The best order of 7 unequal inverse-square repellers in a linear harmonic trap

7 classical particles move on the x axis: 4 of kind A (charge q = 1, trap energy 0.5x² − 0.2x), 2 of kind B (charge q = 3, trap energy 1.5x² − 1.5x) and 1 of kind C (charge q = 4, trap energy 2x²). A pair at distance r adds qq′/r². Find the order in the ground state, and enclose its energy E₀.

Bounds, including the cost of other orders, are rounded outwards (lower ones down, upper ones up), and the closest rival's energy down and its slack up. Percentages come from the printed bounds.

In a fixed order each pair energy is convex in x′ − x, so it lies above its tangent at trial positions, a constant force 2qq′/r³. The particles then decouple. With G the net force on one from the others and the linear term, minimizing kx²/2 − Gx, where k = q, gives E ≥ E_trial − Σ (kx − G)²/(2k) for that whole order. Take AAACBBA at −3.34, −2.43, −1.63, −0.51, 0.93, 2.3, 3.57. For each later particle, a row gives the distance, the pair energy and the force on that particle.
A₁ | 0.91, 1.20758, 2.654 | 1.71, 0.34199, 0.4 | 2.83, 0.49944, 0.353 | 4.27, 0.16454, 0.077 | 5.64, 0.09431, 0.033 | 6.91, 0.02094, 0.006
A₂ | 0.8, 1.5625, 3.906 | 1.92, 1.08507, 1.13 | 3.36, 0.26573, 0.158 | 4.73, 0.13409, 0.057 | 6, 0.02778, 0.009
A₃ | 1.12, 3.18878, 5.694 | 2.56, 0.45776, 0.358 | 3.93, 0.19424, 0.099 | 5.2, 0.03698, 0.014
C₄ | 1.44, 5.78704, 8.038 | 2.81, 1.51974, 1.082 | 4.08, 0.24029, 0.118
B₅ | 1.37, 4.79514, 7 | 2.64, 0.43044, 0.326
B₆ | 1.27, 1.86, 2.929
particle | G | kx | slack
A₁ | −3.323 | −3.34 | 0.00014
A₂ | −2.406 | −2.43 | 0.00029
A₃ | −1.659 | −1.63 | 0.00042
C₄ | −2.061 | −2.04 | 5.5×10⁻⁵
B₅ | 2.805 | 2.79 | 3.8×10⁻⁵
B₆ | 6.842 | 6.9 | 0.00056
A₇ | 3.602 | 3.57 | 0.00051
The rows' pair energies sum to 2.3288 + 3.07517 + 3.87776 + 7.54707 + 5.22558 + 1.86, and the trap adds 21.90470. The minimum for AAACBBA is therefore in [45.8170, 45.8191].

trial for AAACBBA | lower | upper | gap/E₀
equal spacing 1.2 from −3.8, matched to the equilibrium | 25 | 49 | 52%
equilibrium rounded to 0.1 | 45.41 | 45.86 | 0.98%
equilibrium rounded to 0.01 | 45.8170 | 45.8191 | 0.0046%
equilibrium rounded to 0.001 | 45.818841 | 45.818937 | 0.00021%

The closest rival, AACABBA, taken at −3.23, −2.29, −1.08, 0, 0.99, 2.34, 3.61, has the unbalanced forces 0.037, −0.025, −0.093, 0.082, 0.02, 0.03, −0.011, so it can't go below its energy less its slack, 45.8661 − 0.0058 = 45.8603. Certifying all 105 orders at their equilibria, in interval arithmetic, took 0.2 s. The table has the lowest 14 and the highest two.
rank | order | spacings | E, at least
1 | AAACBBA | 0.91, 0.80, 1.12, 1.44, 1.37, 1.27 | 45.818931
2 | AACABBA | 0.94, 1.21, 1.08, 0.99, 1.35, 1.27 | 45.8658
3 | AACBBAA | 0.94, 1.22, 1.45, 1.32, 1.09, 0.92 | 45.982
4 | AACBABA | 0.94, 1.22, 1.43, 0.98, 1.02, 1.26 | 46.275
5 | AAACABB | 0.90, 0.79, 1.11, 1.07, 1.00, 1.43 | 46.483
6 | ACABBAA | 1.41, 1.11, 0.99, 1.30, 1.08, 0.92 | 46.629
7 | AAACBAB | 0.91, 0.80, 1.12, 1.42, 1.01, 1.08 | 46.634
8 | AACABAB | 0.93, 1.21, 1.08, 0.98, 1.00, 1.07 | 46.729
9 | ACAABBA | 1.40, 1.07, 0.70, 0.95, 1.34, 1.26 | 46.90
10 | AACAABB | 0.93, 1.20, 1.05, 0.69, 0.96, 1.42 | 46.92
11 | AAAACBB | 0.89, 0.77, 0.73, 1.06, 1.45, 1.45 | 46.95
12 | ACABABA | 1.40, 1.10, 0.98, 0.96, 1.01, 1.25 | 46.97
13 | ACBABAA | 1.42, 1.46, 0.96, 0.98, 1.08, 0.91 | 47.29
14 | AACBAAB | 0.94, 1.21, 1.42, 0.95, 0.71, 1.04 | 47.38
104 | BABAAAC | 1.01, 0.96, 0.87, 0.64, 0.65, 1.02 | 60.15
105 | BBAAAAC | 1.34, 0.88, 0.63, 0.62, 0.64, 1.02 | 61.56
The first equilibrium's energy is at most 45.818932. So 45.818931 ≤ E₀ ≤ 45.818932, and the ground state is AAACBBA. Any other order costs at least 0.046 more, about 0.10% of E₀.